Local energies of the spin-3/2 Heisenberg bond-alternating chain with a staggered field along z

Each cell n ∈ ℤ has spins aₙ and bₙ of length 3/2 (ħ = 1), and

H = Σₙ [aₙ·bₙ + 0.5 (bₙ·aₙ₊₁ + aᶻₙ) − 0.5 bᶻₙ].

Bound the ground-state energy per cell, e, by Barta's inequality with Jastrow functions.

Bounds are rounded outwards (lower ones down, upper ones and ⟨H⟩ up), but a fraction's decimal after ≈ is rounded to the nearest. Gaps come from the printed bounds.

Turning every aₙ by π about z leaves no positive off-diagonal element. The ground state is then nonnegative, so for any ψ > 0, e is an average of the local energy Hψ/ψ per cell over configurations, and at least its minimum. For spins of length s and z component m, put ψ = φ Π √binomial(2s, s + m). A step from m to m ± 1 then contributes s ∓ m in place of a square root. A pattern lists the sites in the order a₁, b₁, a₂, … and repeats. Single and double arrows are m = ±½ and ±3/2.

For φ = 1 the local energy is 3.375 on ⇑⇑, −0.625 on ⇑↑, −4.625 on ⇑↓, −8.625 on ⇑⇓, −6.625 on ↓⇑ and −11.625 on ⇓⇑, and a search of all patterns finds nothing lower than −11.625.

For φ = Πₙ u^(bᶻₙ) v^((aᶻₙ)² + (bᶻₙ)²), lowering aᶻₙ and raising bᶻₙ multiplies φ by u v^(−2aᶻₙ + 2bᶻₙ + 2); lowering bᶻₙ and raising aᶻₙ₊₁, by u⁻¹ v^(−2bᶻₙ + 2aᶻₙ₊₁ + 2) (with the values before the move).

pattern | local energy | at u = 3/2, v = 4/3
⇑⇑ | 3.375 | 3.3750
⇑↑ | 1.625 − 2.25u | −1.7500
⇑↓ | −0.125 − 4.5uv⁻² | −3.9219
⇑⇓ | −1.875 − 6.75uv⁻⁴ | −5.0786
↑↓ | 0.125 − 0.75u⁻¹v⁴ − 3u | −5.9552
↓↑ | −0.875 − 3u⁻¹ − 0.75uv⁴ | −6.4306
⇓⇑ | −4.875 − 6.75u⁻¹v⁻⁴ | −6.2988

Each piece of the local energy depends on at most two consecutive spins, so a configuration is a path through overlapping words, and the lowest is a cycle. The table shows a few, including the lowest from a search of them all, the pattern ↓↑, so e ≥ −463/72 ≈ −6.4306.

For φ = Πₙ u^(bᶻₙ) v^(2 aᶻₙbᶻₙ) w^(2 bᶻₙaᶻₙ₊₁), lowering aᶻₙ and raising bᶻₙ multiplies φ by u v^(2aᶻₙ − 2bᶻₙ − 2) w^(−2bᶻₙ₋₁ + 2aᶻₙ₊₁); lowering bᶻₙ and raising aᶻₙ₊₁, by u⁻¹ v^(−2aᶻₙ + 2bᶻₙ₊₁) w^(2bᶻₙ − 2aᶻₙ₊₁ − 2).

pattern | local energy | at u = 10/7, v = 11/14, w = 8/9
⇑⇑ | 3.375 | 3.3750
⇑↑ | 1.625 − 1.5uw² − 0.75uv² | −0.7296
⇑↓ | −0.125 − 3uv²w⁴ − 1.5uv⁴w² | −2.4220
⇑⇓ | −1.875 − 4.5uv⁴w⁶ − 2.25uv⁶w⁴ | −3.5557
↓↑ | −0.875 − 2u⁻¹w² − u⁻¹v² − 0.5uv⁻⁴w⁻² − 0.25uv⁻²w⁻⁴ | −5.712001
⇓⇑ | −4.875 − 4.5u⁻¹v⁴w⁶ − 2.25u⁻¹v⁶w⁴ | −5.6985
⇑⇑⇓⇓ | 1.125 − 1.125(u⁻¹v⁻⁶w⁴ + uv⁻⁶w⁴) | −5.2289
↑↓⇓⇑ | −1.375 − 0.25u⁻¹v⁻⁴w⁶ − 0.75u⁻¹v² − 2.25u⁻¹v⁴w⁻² − uw⁻⁶ | −5.5814
↓↑⇓⇑ | −2.625 − u⁻¹w⁶ − 3.75u⁻¹v⁴w² − 0.25uv⁻⁴w⁻⁶ | −5.6605

With words of four spins, the search finds no cycle below the pattern ↓↑, so e ≥ −5.7121.

A matrix-product state of bond dimension 32 gives e ≤ −5.5353. Each row below optimizes one factor for every product of z components of its type, but for the conserved total, whose factor affects only ⟨H⟩ and is tuned for that. Distances count places in the order above. The factors printed above were simplified, so a row of the same type can do better. A gap is the distance to −5.5353 as a fraction of |e| ≈ 5.5353.

products | factors | e ≥ | gap | some lowest patterns | ⟨H⟩ in ψ | time without ⟨H⟩
one site, degree ≤ 2 | 3 | −6.265 | 13% | ↑↓, ↓↑, ⇓⇑ | −3.602 | 0.02 s
pairs, distance ≤ 1 | 5 | −5.682 | 2.7% | ↓↑, ⇓⇑, ⇑⇑⇓⇓ | −4.946 | 0.04 s
pairs, distance ≤ 2 | 7 | −5.682 | 2.7% | ↓↑, ⇓⇑, ⇑⇑⇓⇓ | −4.816 | 0.1 s
degree ≤ 4, distance ≤ 1 | 17 | −5.586 | 0.92% | ⇑⇓, ↑↓, ↓↑ | −5.028 | 0.4 s

So local energies and that state give −5.586 ≤ e ≤ −5.5353. The lower bound comes from the optimized factors of the row “degree ≤ 4, distance ≤ 1”, by a separate certificate that is not printed. For comparison, locally translation-invariant density matrices on five spins give e ≥ −5.5407 (3 s), a gap of 0.0054, which is 9.4 times narrower than the 0.0507 of local energies. Altogether, with those density matrices, −5.5407 ≤ e ≤ −5.5353.